A ground-state bootstrap for a spin-½ chain with XX, X and Z terms

Each site n ∈ ℤ has a spin ½, with Pauli matrices Xₙ, Yₙ, Zₙ, and

H = Σₙ [XₙXₙ₊₁ + Xₙ + Zₙ].

Without a trial state, bound ⟨Xₙ⟩ and the energy per site, e, in every translation-invariant ground state.

Bounds are rounded outwards (lower ones down, upper ones up). Widths and percentages come from the printed bounds.

A ground state is stationary and no local operator A can lower its energy, so ⟨[H, A]⟩ = 0 and ⟨A†[H, A]⟩ ≥ 0. Here

[H, Xₙ] = 2i(Yₙ),
[H, Yₙ] = 2i(−Xₙ + Zₙ + Xₙ₋₁Zₙ + ZₙXₙ₊₁),
[H, Zₙ] = 2i(−Yₙ − Xₙ₋₁Yₙ − YₙXₙ₊₁).

A semidefinite program over locally translation-invariant density matrices on three spins gives only ⟨Xₙ⟩ ≥ −1. Each line adds one equation, or the real part of one inequality, rescaled and with its strings translated to the origin. It was picked for its gain and brevity, from up to 12 violated ones tried at that step. Its value at the previous optimum and the program's new bound follow.
- A = Y₁ + iZ₁ − iZ₁X₂: ⟨X₁ − 2Z₁ − 4X₁X₂ − 2X₁X₃ + 2X₁X₂X₃⟩ ≥ 0 (was −9.00), and now ⟨Xₙ⟩ ≥ −0.589.
- A = 2X₁ − 2iY₁ + X₂: ⟨4X₁ + 7Z₁ + 10X₁X₂ + 2Y₁Y₂ − 2Z₁X₂ − 2X₁Z₂X₃⟩ ≤ −8 (was −4.31), and now ⟨Xₙ⟩ ≥ −0.397.
- A = Y₁: ⟨X₁ − Z₁ − X₁Z₂ − Z₁X₂⟩ = 0 (was −0.59), and now ⟨Xₙ⟩ ≥ −0.316.
- A = Z₂ − 2X₁X₂ + 2iY₁X₂: ⟨5X₁ + 18Z₁ + 12X₁X₂ + 2X₁Z₂ − 2Y₁Y₂ + 12Z₁Z₂ + 2X₁Z₂X₃⟩ ≤ −8 (was −7.06), and now ⟨Xₙ⟩ ≥ −0.303.

Starting afresh from ⟨Xₙ⟩ ≤ 1:
- A = Y₁Z₂ + Z₁Y₂ − 2iZ₁Z₂: ⟨12X₁ + Z₁ + 10X₁X₂ + 2X₁X₃ + 4X₁X₂X₃⟩ ≤ −4 (was 28.00), and now ⟨Xₙ⟩ ≤ 0.335.
- A = 2X₁X₂ − 2iY₁X₂ − Z₁X₂: ⟨15X₁ + 19Z₁ + 10X₁X₂ + 6X₁Z₂ + 2Z₁X₂ + 8Z₁Z₂⟩ ≤ −12 (was 4.52), and now ⟨Xₙ⟩ ≤ 0.251.
- A = Y₁: ⟨X₁ − Z₁ − X₁Z₂ − Z₁X₂⟩ = 0 (was 1.03), and now ⟨Xₙ⟩ ≤ 0.070.
- A = 2X₁ − iY₁: ⟨X₁ + 5Z₁ + 2X₁X₂⟩ ≤ −4 (was −1.81), and now ⟨Xₙ⟩ ≤ −0.062.

Starting afresh from e ≤ 2.167:
- A = 2Y₁ + Y₁X₂ − 2iZ₁X₂: ⟨29X₁ + 10Z₁ + 22X₁X₂ + 4X₁Z₂ + 4Z₁X₂ + 8X₁X₃ + 4X₁X₂X₃⟩ ≤ −12 (was 63.22), and now e ≤ −0.049.
- A = X₁ − iY₁ − X₁X₂: ⟨X₁ − 4Z₁ − 2X₁X₂ + 2Z₁X₂⟩ ≥ 2 (was −3.25), and now e ≤ −0.444.
- A = 2X₂ − 2iY₂ − iY₁Z₂: ⟨6X₁ + 7Z₁ + 8X₁X₂ − 2Y₁Y₂ + 2Z₁X₂ + 2X₁Z₂X₃⟩ ≤ −8 (was −1.18), and now e ≤ −0.731.

The state may be averaged over complex conjugation and over the Pauli strings that commute with H, which settles many equations. With the remaining ones that fit the window (for single strings A within it), and the inequalities of all A on k adjacent spins, the bounds are as follows. Widths are those of e, relative to the estimate |e| ≈ 1.36071 from the trial state below.

spins | k | equations | ⟨Xₙ⟩ | e | width / |e| | time
3 | 2 | 6 | −0.285 to −0.132 | −1.398 to −1.252 | 11% | 0.08 s
4 | 3 | 28 | −0.235 to −0.172 | −1.384 to −1.339 | 3.3% | 0.7 s
5 | 3 | 120 | −0.230 to −0.179 | −1.3705 to −1.344 | 1.9% | 3 s
6 | 3 | 496 | −0.216 to −0.180 | −1.369 to −1.353 | 1.2% | 45 s

A matrix-product state of bond dimension 16 has ⟨Xₙ⟩ = −0.1981 and proves e ≤ −1.36071. On five spins:

conditions | ⟨Xₙ⟩
equations only | −0.429 to 0.943
equations, k = 1 | −0.262 to −0.129
equations, k = 2 | −0.239 to −0.147
equations, k = 3 | −0.230 to −0.179
e ≤ −1.36071 only | −0.262 to −0.102
equations, k = 3, e ≤ −1.36071 | −0.204 to −0.179

The interval from commutators, of width 0.051, is 3.1 times narrower than the one from the trial energy, of width 0.160. On five spins positivity alone gives e ≥ −1.3727, and commutators raise that to −1.3705, closing about 18% of its gap to −1.36071. Without a trial state, the best bounds are −0.216 ≤ ⟨Xₙ⟩ ≤ −0.180 and −1.369 ≤ e ≤ −1.353. They come from the first table's row for six spins. The programs' certificates are not printed.